Ising model on the breathing pyrochlore lattice: how to share the energy among clusters

The infinite breathing pyrochlore lattice has sites (0,0,0), (2,2,0), (2,0,2), (0,2,2), repeated with periods (5,5,0), (5,0,5) and (0,5,5), with metric R² = x² + y² + z². Each site has a spin σ = ±1, and H = Σ J σᵢσⱼ − Σ h σᵢ, counting each pair once, with couplings labelled by symmetry class.

class | R² | example | pairs per site
1 | 8 | (0,0,0) to (2,2,0) | 3/2
2 | 18 | (−3,−3,0) to (0,0,0) | 3/2
3 | 38 | (0,0,0) to (5,−3,2) | 6

Bound the ground-state energy per site, E₀, for (J₁, J₂, J₃, h) = (10, −7, 7, 21), (4, −1, 2, 23) and (4, 2, 1, 11).

With spatial averages M = ⟨σ⟩ and C = ⟨σᵢσⱼ⟩, the energy per site is E = (3/2)J₁C₁ + (3/2)J₂C₂ + 6J₃C₃ − hM. If a cluster's energy ε averages to E over its symmetry images, then E₀ ≥ min ε. Equal shares divide each coefficient by the number of such terms in the cluster. Optimized shares, from a linear program, move weight between terms that are congruent under the lattice's symmetries. Consistent marginals also allow differences of congruent products that are not in H, which average to zero too. Every bound is checked exactly on all states. The clusters need not be nested, and a site's letter also stands for its value.

sites | cluster | terms in M, C₁, C₂, C₃ | states up to symmetry
6 | a (−3,0,−3), b (−5,2,−3), c (−3,−3,0), d (0,0,0), e (−5,−3,2), f (0,2,2) | 6, 3, 3, 6 | 20
7 | a (0,−3,−3), b (−3,0,−3), c (−3,−3,0), d (0,0,0), e (2,2,0), f (2,0,2), g (0,2,2) | 7, 6, 6, 6 | 40
8 | a (−5,−5,0), b (−3,−3,0), c (0,0,0), d (2,2,0), e (−3,−5,2), f (−5,−3,2), g (2,0,2), k (0,2,2) | 8, 12, 1, 4 | 88
12 | a (−3,0,−3), b (−5,2,−3), c (−3,−3,0), d (0,0,0), e (−8,2,0), f (−5,5,0), g (−5,−3,2), k (−8,0,2), l (0,2,2), m (−3,5,2), o (−5,0,5), p (−3,2,5) | 12, 6, 12, 24 | 218

The 7-site cluster can be checked by hand. The table below lists its states up to symmetry, with their sums of the terms in M, C₁, C₂, C₃, and their energies.
For (10, −7, 7, 21), equal shares for (M, C₁, C₂, C₃) are (−3, 5/2, −7/4, 7), which gives ε₁ ≥ −111/2. Adding −(43/24)(e + f + g) + (45/8)d − (1/12)(a + b + c) + (14/3)(ef + eg + fg) − (14/3)(de + df + dg) + (11/8)efg − (11/24)(def + deg + dfg), which averages to 0, gives ε₁′ ≥ −59/2.
For (4, −1, 2, 23), equal shares are (−23/7, 1, −1/4, 2), which gives ε₂ ≥ −243/14. Adding −(61/56)(e + f + g) + (177/56)d + (1/28)(a + b + c) + (5/8)(ef + eg + fg) − (5/8)(de + df + dg), which averages to 0, gives ε₂′ ≥ −13.
For (4, 2, 1, 11), equal shares are (−11/7, 1, 1/2, 1), which gives ε₃ ≥ −47/7. Adding −(13/112)(e + f + g) − (55/112)d + (47/168)(a + b + c) − (1/3)(ef + eg + fg) + (1/3)(de + df + dg) + (1/3)(ad + bd + cd) − (1/3)(ab + ac + bc) − (3/16)efg + (1/16)(def + deg + dfg) + (1/24)(abd + acd + bcd) − (1/8)abc, which averages to 0, gives ε₃′ ≥ −11/2.

abcdefg | sums of its terms | 4ε₁ | 6ε₁′ | 28ε₂ | 2ε₂′ | 14ε₃ | 6ε₃′
+++++++ | 7, 6, 6, 6 | 102 | 153 | −182 | −13 | 56 | 24
++++++− | 5, 0, 6, 2 | −46 | −109 | −390 | −26 | −40 | −11
+++++−− | 3, −2, 6, −2 | −154 | −177 | −486 | −26 | −80 | −33
++++−−− | 1, 0, 6, −6 | −222 | −117 | −470 | −13 | −64 | −33
+++−+++ | 5, 0, 0, 6 | 108 | 279 | −124 | −14 | −26 | −33
+++−++− | 3, −2, 0, 2 | 0 | −57 | −220 | −24 | −66 | −33
+++−+−− | 1, 0, 0, −2 | −68 | −177 | −204 | −21 | −50 | −23
+++−−−− | −1, 6, 0, −6 | −96 | −147 | −76 | −5 | 22 | 6
++−++++ | 5, 6, 0, 2 | 56 | 85 | −180 | −13 | 2 | 2
++−+++− | 3, 0, 0, 2 | 20 | −9 | −164 | −10 | −38 | −9
++−++−− | 1, −2, 0, 2 | 24 | 91 | −36 | 6 | −22 | −7
++−+−++ | 3, 0, 0, −2 | −92 | −177 | −388 | −26 | −94 | −33
++−+−+− | 1, −2, 0, −2 | −88 | −77 | −260 | −10 | −78 | −31
++−+−−− | −1, 0, 0, −2 | −44 | 151 | −20 | 19 | −6 | −7
++−−+++ | 3, 0, −2, 2 | 34 | 169 | −150 | −16 | −52 | −33
++−−++− | 1, −2, −2, 2 | 38 | 1 | −22 | −10 | −36 | −9
++−−+−− | −1, 0, −2, 2 | 82 | 49 | 218 | 9 | 36 | 25
++−−−++ | 1, −2, −2, −2 | −74 | −167 | −246 | −26 | −92 | −33
++−−−+− | −1, 0, −2, −2 | −30 | −119 | −6 | −7 | −20 | 1
++−−−−− | −3, 6, −2, −2 | 54 | 79 | 346 | 25 | 108 | 54
+−−++++ | 3, 6, −2, −2 | −18 | −25 | −206 | −15 | −24 | −18
+−−+++− | 1, 0, −2, 2 | 58 | 49 | 34 | 4 | −8 | −5
+−−++−+ | 1, 0, −2, −2 | −54 | −119 | −190 | −12 | −64 | −29
+−−++−− | −1, −2, −2, 2 | 62 | 149 | 162 | 20 | 8 | −3
+−−+−−+ | −1, −2, −2, −2 | −50 | −19 | −62 | 4 | −48 | −27
+−−+−−− | −3, 0, −2, 2 | 106 | 377 | 402 | 49 | 80 | 21
+−−−+++ | 1, 0, 0, −2 | −68 | 17 | −204 | −20 | −50 | −33
+−−−++− | −1, −2, 0, 2 | 48 | 17 | 148 | 2 | 22 | 15
+−−−+−+ | −1, −2, 0, −2 | −64 | −151 | −76 | −14 | −34 | −9
+−−−+−− | −3, 0, 0, 2 | 92 | 65 | 388 | 21 | 94 | 49
+−−−−−+ | −3, 0, 0, −2 | −20 | −103 | 164 | 5 | 38 | 25
+−−−−−− | −5, 6, 0, 2 | 176 | 263 | 740 | 53 | 222 | 102
−−−++++ | 1, 6, 0, −6 | −120 | −177 | −260 | −19 | −22 | −30
−−−+++− | −1, 0, 0, −2 | −44 | −103 | −20 | 0 | −6 | −17
−−−++−− | −3, −2, 0, 2 | 72 | 165 | 332 | 32 | 66 | 9
−−−+−−− | −5, 0, 0, 6 | 228 | 561 | 796 | 77 | 194 | 57
−−−−+++ | −1, 0, 6, −6 | −198 | −177 | −286 | −26 | −20 | −27
−−−−++− | −3, −2, 6, −2 | −82 | −177 | 66 | −4 | 52 | 21
−−−−+−− | −5, 0, 6, 2 | 74 | 39 | 530 | 31 | 180 | 79
−−−−−−− | −7, 6, 6, 6 | 270 | 405 | 1106 | 79 | 364 | 156

For (10, −7, 7, 21), take σ = −1 only where y ≡ 0, 7 mod 10 (8-site cell). Its moments (M, C₁, C₂, C₃) are (0, −1/3, 1, −1/3), so E₀ ≤ −59/2. The table gives a lowest state of each cluster under equal shares, and its lower bounds. Gaps, in brackets, are relative to the ordering energy (a uniformly random configuration’s energy minus this one’s), 59/2. An entry “same” repeats the bound to its left.

sites | lowest state | equal | optimized | marginals
6 | +−++−− | −135/2 (129%) | same | same
7 | ++++−−− | −111/2 (88%) | −1143/38 (2.0%) | −59/2
8 | +−−+++++ | −63 (114%) | −723/22 (11%) | −429/14 (3.9%)
12 | ++++++−−−−+− | −69/2 (17%) | same | same

So E₀ = −59/2. On 7 sites equal shares pick ++++−−−, which, averaged over the cluster's symmetries, gives ⟨de⟩ = −1 but ⟨ef⟩ = 1, although these are congruent. On 7 sites optimized shares still allow +++++−− (3/19), +++−+−− (3/19), ++−+−++ (9/19) and −−−−+++ (4/19), which give ⟨def⟩ = −7/19 but ⟨efg⟩ = 1/19.

For (4, −1, 2, 23), take σ = −1 only at (0,−3,−3), (−3,0,−3), (−3,−3,0), (0,0,0), with periods (10,0,0), (0,10,0), (0,0,10) (16-site cell). Its moments are (1/2, 0, 1, 0), so E₀ ≤ −13. Gaps, in brackets, are relative to the ordering energy, 13.

sites | lowest state | equal | optimized | marginals
6 | +−++−− | −39/2 (50%) | same | same
7 | +++++−− | −243/14 (34%) | −13 | same
8 | +−−+++++ | −25 (92%) | −291/22 (1.7%) | −185/14 (1.6%)
12 | ++++++−−−−++ | −85/6 (9.0%) | same | same

So E₀ = −13. On 7 sites equal shares pick +++++−−, which gives ⟨d⟩ = 1 but ⟨e⟩ = −1/3. On 8 sites optimized shares still allow +++++−+− (4/11), +−+−−−++ (2/11), +−−+++++ (2/11), −++−+−+− (2/11) and −−−−++++ (1/11), which give ⟨bef⟩ = −9/11 but ⟨aef⟩ = −1/11.

For (4, 2, 1, 11), take σ = −1 only where x + y ≡ 0 mod 5 (4-site cell). Its moments are (1/2, 0, 0, 0), so E₀ ≤ −11/2. Gaps, in brackets, are relative to the ordering energy, 11/2.

sites | lowest state | equal | optimized | marginals
6 | +−++−− | −9 (64%) | same | same
7 | ++−+−++ | −47/7 (22%) | −23/4 (4.5%) | −11/2
8 | +−+−+−++ | −39/4 (77%) | −32/5 (16%) | −6 (9.1%)
12 | ++−−−−+++++− | −47/6 (42%) | same | same

So E₀ = −11/2. On 7 sites equal shares pick ++−+−++, which gives ⟨ab⟩ = −1/3 but ⟨ad⟩ = 1/3.

The linear programs for the two largest clusters took 0.07 s on 8 sites and 0.08 s on 12 sites.